Interpolating in the repulsion: masses 1, 1 and ∞ and charges −1, −0.9 and 1.1

In the 3D continuum (ħ = 1), three particles with masses 1, 1 and ∞ and charges −1, −0.9 and 1.1 have
H = p₁²/2 + p₂²/2 + 0.9/r₁₂ − 1.1/r₁₃ − 0.99/r₂₃.
E is the bottom of the spectrum, with particle 3 fixed, with no exchange symmetry imposed.

Final and intermediate bounds are rounded outwards (lower ones down, upper ones up), with their coefficients rounded in the safe direction. Gaps come from the printed bounds.

1. Bazley's bound. Without 0.9/r₁₂ the ground state is exp(−1.1r₁₃ − 0.99r₂₃), at −0.605 − 0.49005 = −1.09505, and the next level is 0.3675375 higher. That alone gives E ≥ −1.0951. The bare ground state has ⟨r₁₂⟩ = 3/2.2 + 3/1.98 − (3·1.1² + 7·1.1·0.99 + 3·0.99²)/(2·2.09³) ≤ 2.102, so by Cauchy–Schwarz 0.9/r₁₂ is at least 0.9/2.102 times its projector. That lifts this one state and leaves the next level where it is.
E ≥ −1.09505 + min(0.9/2.102, 0.3675375) ≥ −0.7276. Let E(c) be the energy with c/r₁₂ as the repulsion. The same value −0.7275125 already bounds E(0.773), since 0.3675375·2.102 ≤ 0.773, so the rest of the repulsion has gone unused.

2. A coupling at which nothing binds. Below the threshold, the deeper atom's energy, E(c) would be an eigenvalue (HVZ theorem), with an eigenfunction ψ. Following Lieb, take the inner product of its equation with r₁₃ψ. The p₁² term is positive by Hardy's inequality, particle 2's atom minus E(c) is positive, and particle 1's attraction gives minus its coupling. Adding the same for r₂₃ψ, c⟨(r₁₃ + r₂₃)/r₁₂⟩ is less than the sum of the attractive couplings, and it is at least c by the triangle inequality. At c = 1.1 + 0.99 = 2.09 no eigenvalue can lie below the threshold, so E(2.09) = −0.605.

3. Chords. E(c) is an infimum of linear functions, so it lies above its chords. More is true: after the best dilation a state has √(−⟨H⟩) = (net attraction)/(2√(kinetic energy)), which is linear in c, so their supremum √(−E) is convex and lies below its chords.
On the chord from c = 0 to 2.09, E = E(0.9) gives the far end the weight 0.9/2.09 = 90/209:
E ≥ −(119/209)·1.09505 − (90/209)·0.605 ≥ −0.8841,
E ≥ −((119/209)·√1.09505 + (90/209)·√0.605)² ≥ −0.8664.
On the chord from c = 0.773 to 2.09, E = E(0.9) gives the far end the weight (0.9 − 0.773)/(2.09 − 0.773) = 127/1317:
E ≥ −(1190/1317)·0.7275125 − (127/1317)·0.605 ≥ −0.7157,
E ≥ −((1190/1317)·√0.7275125 + (127/1317)·√0.605)² ≥ −0.7153.

4. A trial state. Any state's mean energy bounds E from above. Put r₁₂ = x + y, r₁₃ = x + z, r₂₃ = y + z, with volume r₁₂r₁₃r₂₃ dx dy dz. For the weight exp(−αx − βy − γz), let Π = αβγ. In units of 1/Π³, the overlap (the integral of 1) is 2(α + β + γ)(αβ + αγ + βγ) − 4Π, and the integral of 1/r₁₂ is 2α²β² + (α + β + γ)Π. By parts, ψ = e^(−F) has ⟨p²⟩ = ⟨∇²F⟩/2. Between two exponentials with exponents a, b and a′, b′ at a particle, its p² gives (a + b)(a′ + b′) − (ab′ + a′b)(1 − cos θ), with θ the angle there, and the integral of 1 − cos θ₁ is 4α²(β + γ). Take ψ = φ + 0.9χ, with φ = exp(2r₁₂ − 7r₁₃ − 10r₂₃) and χ = exp(r₁₂ − 10r₁₃ − 4r₂₃).
φ² has (α, β, γ) = (10, 16, 34), Π = 5440 and overlap 2·60·1044 − 4·5440 = 103520. 1/r₁₂ gives 2·160² + 326400 = 377600, 1/r₁₃ gives 2·340² + 326400 = 557600 and 1/r₂₃ gives 2·544² + 326400 = 918272.
Then p₁² gives −2·377600 + 7·557600 = 3148000 and p₂² gives −2·377600 + 10·918272 = 8427520. The kinetic energy is (1/2)·3148000 + (1/2)·8427520 = 5787760 and the net attraction is −0.9·377600 + 1.1·557600 + 0.99·918272 = 1182609.28.
φχ has (α, β, γ) = (14, 11, 31), Π = 4774 and overlap 2·56·929 − 4·4774 = 84952. 1/r₁₂ gives 2·154² + 267344 = 314776, 1/r₁₃ gives 2·434² + 267344 = 644056 and 1/r₂₃ gives 2·341² + 267344 = 499906. The three 1 − cos θ give 32928, 21780 and 96100.
Then p₁² gives 45·84952 + 27·32928 = 4711896 and p₂² gives 24·84952 + 18·21780 = 2430888. The kinetic energy is (1/2)·4711896 + (1/2)·2430888 = 3571392 and the net attraction is −0.9·314776 + 1.1·644056 + 0.99·499906 = 920070.14.
χ² has (α, β, γ) = (18, 6, 28), Π = 3024 and overlap 2·52·780 − 4·3024 = 69024. 1/r₁₂ gives 2·108² + 157248 = 180576, 1/r₁₃ gives 2·504² + 157248 = 665280 and 1/r₂₃ gives 2·168² + 157248 = 213696.
Then p₁² gives −180576 + 10·665280 = 6472224 and p₂² gives −180576 + 4·213696 = 674208. The kinetic energy is (1/2)·6472224 + (1/2)·674208 = 3573216 and the net attraction is −0.9·180576 + 1.1·665280 + 0.99·213696 = 780848.64.
Relative to φ², the other two have the weights 1.8·(2720/2387)³ ≈ 2.663311 and 0.81·(340/189)³ ≈ 4.715593. The sums are about 655263 for the norm, 32149300 for the kinetic energy and 7315210 for the attraction.
Multiplying the exponents by λ gives ⟨H⟩ ≤ 49.064λ² − 11.163λ. At λ ≈ 0.1138, E ≤ −11.163²/(4·49.064) ≤ −0.6349.

Result: −0.7153 ≤ E ≤ −0.6349. Relative to the threshold's magnitude, 0.605, the gaps are 76.1% (no repulsion), 15.3% (Bazley), 41.2% (chord from 0), 38.3% (its square-root form), 13.4% (chord from 0.773) and 13.3% (square-root chord from 0.773). A large basis gives −0.6381 (uncertified), 0.0772 above the lower bound and 0.0032 below the upper. The last particle's binding energy is between 0.0299 and 0.1103.

Second case. Three particles with masses 1, 1 and ∞ and charges −1, −0.8 and 1.1 have
H = p₁²/2 + p₂²/2 + 0.8/r₁₂ − 1.1/r₁₃ − 0.88/r₂₃.

1. Bazley's bound. Without 0.8/r₁₂ the ground state is exp(−1.1r₁₃ − 0.88r₂₃), at −0.605 − 0.3872 = −0.9922, and the next level is 0.2904 higher. That alone gives E ≥ −0.9922. The bare ground state has ⟨r₁₂⟩ = 3/2.2 + 3/1.76 − (3·1.1² + 7·1.1·0.88 + 3·0.88²)/(2·1.98³) ≤ 2.249, so by Cauchy–Schwarz 0.8/r₁₂ is at least 0.8/2.249 times its projector.
E ≥ −0.9922 + min(0.8/2.249, 0.2904) = −0.7018. The same value −0.7018 already bounds E(0.654), since 0.2904·2.249 ≤ 0.654, so the rest of the repulsion has gone unused.

2. A coupling at which nothing binds. At c = 1.1 + 0.88 = 1.98 no eigenvalue can lie below the threshold, so E(1.98) = −0.605.

3. Chords.
On the chord from c = 0 to 1.98, E = E(0.8) gives the far end the weight 0.8/1.98 = 40/99:
E ≥ −(59/99)·0.9922 − (40/99)·0.605 ≥ −0.8358,
E ≥ −((59/99)·√0.9922 + (40/99)·√0.605)² ≥ −0.8243.
On the chord from c = 0.654 to 1.98, E = E(0.8) gives the far end the weight (0.8 − 0.654)/(1.98 − 0.654) = 73/663:
E ≥ −(590/663)·0.7018 − (73/663)·0.605 ≥ −0.6912,
E ≥ −((590/663)·√0.7018 + (73/663)·√0.605)² ≥ −0.6908.

4. A trial state. Take ψ = φ + χ/2, with φ = exp(2r₁₂ − 6r₁₃ − 6r₂₃) and χ = exp(−6r₁₃ − r₂₃).
φ² has (α, β, γ) = (8, 8, 24), Π = 1536 and overlap 2·40·448 − 4·1536 = 29696. 1/r₁₂ gives 2·64² + 61440 = 69632, 1/r₁₃ gives 2·192² + 61440 = 135168 and 1/r₂₃ gives 2·192² + 61440 = 135168.
Then p₁² gives −2·69632 + 6·135168 = 671744 and p₂² gives −2·69632 + 6·135168 = 671744. The kinetic energy is (1/2)·671744 + (1/2)·671744 = 671744 and the net attraction is −0.8·69632 + 1.1·135168 + 0.88·135168 = 211927.04.
φχ has (α, β, γ) = (10, 5, 19), Π = 950 and overlap 2·34·335 − 4·950 = 18980. 1/r₁₂ gives 2·50² + 32300 = 37300, 1/r₁₃ gives 2·190² + 32300 = 104500 and 1/r₂₃ gives 2·95² + 32300 = 50350. The three 1 − cos θ give 9600, 2900 and 21660.
Then p₁² gives 24·18980 + 12·9600 = 570720 and p₂² gives 4·18980 + 2·2900 = 81720. The kinetic energy is (1/2)·570720 + (1/2)·81720 = 326220 and the net attraction is −0.8·37300 + 1.1·104500 + 0.88·50350 = 129418.
χ² has (α, β, γ) = (12, 2, 14), Π = 336 and overlap 2·28·220 − 4·336 = 10976. 1/r₁₂ gives 2·24² + 9408 = 10560, 1/r₁₃ gives 2·168² + 9408 = 65856 and 1/r₂₃ gives 2·28² + 9408 = 10976.
Then p₁² gives 6·65856 = 395136 and p₂² gives 10976. The kinetic energy is (1/2)·395136 + (1/2)·10976 = 203056 and the net attraction is −0.8·10560 + 1.1·65856 + 0.88·10976 = 73652.48.
Relative to φ², the other two have the weights (768/475)³ ≈ 4.226714 and (1/4)·(32/7)³ ≈ 23.88338. The sums are about 372063 for the norm, 6900250 for the kinetic energy and 2518010 for the attraction.
Multiplying the exponents by λ gives ⟨H⟩ ≤ 18.546λ² − 6.7676λ. At λ ≈ 0.1825, E ≤ −6.7676²/(4·18.546) ≤ −0.6173.

Result: −0.6908 ≤ E ≤ −0.6173. Relative to the threshold's magnitude, 0.605, the gaps are 62.0% (no repulsion), 14.0% (Bazley), 36.1% (chord from 0), 34.2% (its square-root form), 12.2% (chord from 0.654) and 12.1% (square-root chord from 0.654). A large basis gives −0.6192 (uncertified). The last particle's binding energy is between 0.0123 and 0.0858.